Certifying the spin gap of a C₁₂H₁₀ dianion with one hexagon and one heptagon in the Hubbard model

The neutral parent is C₁₂H₁₀, with the SMILES C=C1C=Cc2ccccc2C=C1. Its 12 carbons, numbered in that order, have one π orbital each, and the 13 bonds are 1–2–…–12, 2–12 and 5–10. The Hamiltonian is H = −t Σ hᵢⱼ + U Σ nᵢ↑nᵢ↓, where hᵢⱼ = Σσ (c†ᵢσ cⱼσ + h.c.) hops along a bond. Here t = 1 and U = 4, so energies are in units of t.

For 14 π electrons in this finite lattice model, E(S) is the lowest energy with total spin S. Which spin lies lowest, and by how much?

Bounds are rounded outwards (lower ones down, upper ones up). Gaps and ratios come from the rounded numbers.

The Hückel levels are −2.310, −1.842, −1.414, −1.256, −0.802, −0.294, 0.551, 0.555, 1.164, 1.414, 1.987 and 2.247, so 14 free electrons close a shell below a gap of 0.004. Atom by atom, the frontier orbitals are (0.51, −0.28, −0.18, 0.38, −0.03, −0.33, 0.21, 0.21, −0.33, −0.03, 0.38, −0.18) at 0.551 and (0, 0, 0.48, −0.27, −0.33, 0.12, 0.27, −0.27, −0.12, 0.33, 0.27, −0.48) at 0.555. The table has the first four of the six possible spins.

S | multiplets | free electrons | E(S) ≤ (Lanczos vector)
0 | 169,884 | −14.73 | −1.1923
1 | 283,140 | −14.73 | −1.2340
2 | 141,570 | −13.27 | −0.5836
3 | 30,030 | −11.06 | 0.5636

The trial states suggest Δ = E(0) − E(1) ≈ 0.0417, but a positive lower bound on Δ needs a lower bound on E(0) above −1.2340. We minimize ⟨H⟩ over moments for which ⟨A†B⟩ is a positive semidefinite matrix, and verify the dual solution in interval arithmetic. The sector enters as ⟨A†Z⟩ = 0 for Z = Σnᵢ − 14 and the total Sᶻ − S and S⁺, which annihilate a multiplet's top state. Moments are averaged over the symmetry (3↔12, 4↔11, 5↔10, 6↔9, 7↔8). Rung 0 draws A and B from 1, cᵢσ, nᵢ, nᵢ↑nᵢ↓, cᵢ↑cᵢ↓ and the spins Sᵢ, and each later rung adds a family, all together with adjoints, spin-rotated images and i ↔ j.

rung | added | moments | seconds | E(0) ≥ | E(1) ≥ | Δ ≥ | Δ ≤
0 | – | 261 and 474 | 0.7 | −6.7339 | −6.7303 | −5.4999 | 5.5380
1 | nᵢ↓cᵢ↑ on the 12 atoms | 364 and 680 | 1 | −2.8532 | −2.6273 | −1.6192 | 1.4350
2 | Sᶻᵢcⱼ↑ + S⁻ᵢcⱼ↓ on the 13 bonds | 777 and 1531 | 4.2 | −2.0186 | −1.8790 | −0.7846 | 0.6867
3 | Sᶻᵢcₖ↑ + S⁻ᵢcₖ↓ on the 17 pairs i, k two bonds apart | 1719 and 3579 | 32 | −1.8795 | −1.7654 | −0.6455 | 0.5731

No rung proves Δ > 0: the last leaves 0.6872 between the bounds on E(0), which is 16 times the expected gap. The differences of each rung's two lower bounds, −0.2259, −0.1396 and −0.1141 from rung 1 on, are only estimates, and rungs 1, 2 and 3 have the sign opposite to the trial states'.

Fixing Sᶻ = 0 alone could never prove this order, since the triplet has such a component too. At rung 2 the bound with no condition on the spin is −2.0186, against −2.0186 for S = 0.

Some uncertified moments at rung 3, beside the symmetry-averaged trial states', are:

moment | S = 0, optimum | S = 0, trial | S = 1, optimum | S = 1, trial
⟨Sᶻ₁⟩ | 0.000 | 0.000 | 0.238 | 0.249
⟨Sᶻ₂⟩ | 0.000 | 0.000 | −0.009 | −0.050
⟨Sᶻ₃⟩ | 0.000 | 0.000 | 0.129 | 0.179
⟨Sᶻ₄⟩ | 0.000 | 0.000 | 0.065 | 0.036
⟨Sᶻ₅⟩ | 0.000 | 0.000 | 0.051 | 0.066
⟨Sᶻ₆⟩ | 0.000 | 0.000 | 0.080 | 0.062
⟨Sᶻ₇⟩ | 0.000 | 0.000 | 0.059 | 0.058
⟨h₁₂⟩ | 1.068 | 0.976 | 1.009 | 1.059
⟨h₂₃⟩ | 0.866 | 0.861 | 0.878 | 0.832
⟨h₃₄⟩ | 1.074 | 1.077 | 1.050 | 1.056
⟨h₄₅⟩ | 0.938 | 0.905 | 0.930 | 0.948
⟨h₅₆⟩ | 0.965 | 0.944 | 0.957 | 0.975
⟨h₅,₁₀⟩ | 0.760 | 0.714 | 0.773 | 0.734
⟨h₆₇⟩ | 1.050 | 1.089 | 1.036 | 1.038
⟨h₇₈⟩ | 1.025 | 1.005 | 1.033 | 1.040
electrons per orbital at −0.294 | 1.775 | 1.780 | 1.664 | 1.759
electrons per orbital at 0.551 | 0.882 | 1.075 | 0.959 | 1.089
electrons per orbital at 0.555 | 0.990 | 1.027 | 0.984 | 1.028
electrons per orbital at 1.164 | 0.326 | 0.228 | 0.352 | 0.233

For other values of U the first rungs give these lower bounds on Δ.

U | E(1) ≤ | E(0) ≤ | difference | rung 1 | rung 2
1 | −10.885 | −10.830 | 0.055 | −0.416 | −0.203
2 | −7.374 | −7.311 | 0.063 | −0.861 | −0.416
8 | 8.874 | 8.890 | 0.016 | −2.350 | −1.118
16 | 26.281 | 26.287 | 0.006 | −2.731 | −1.267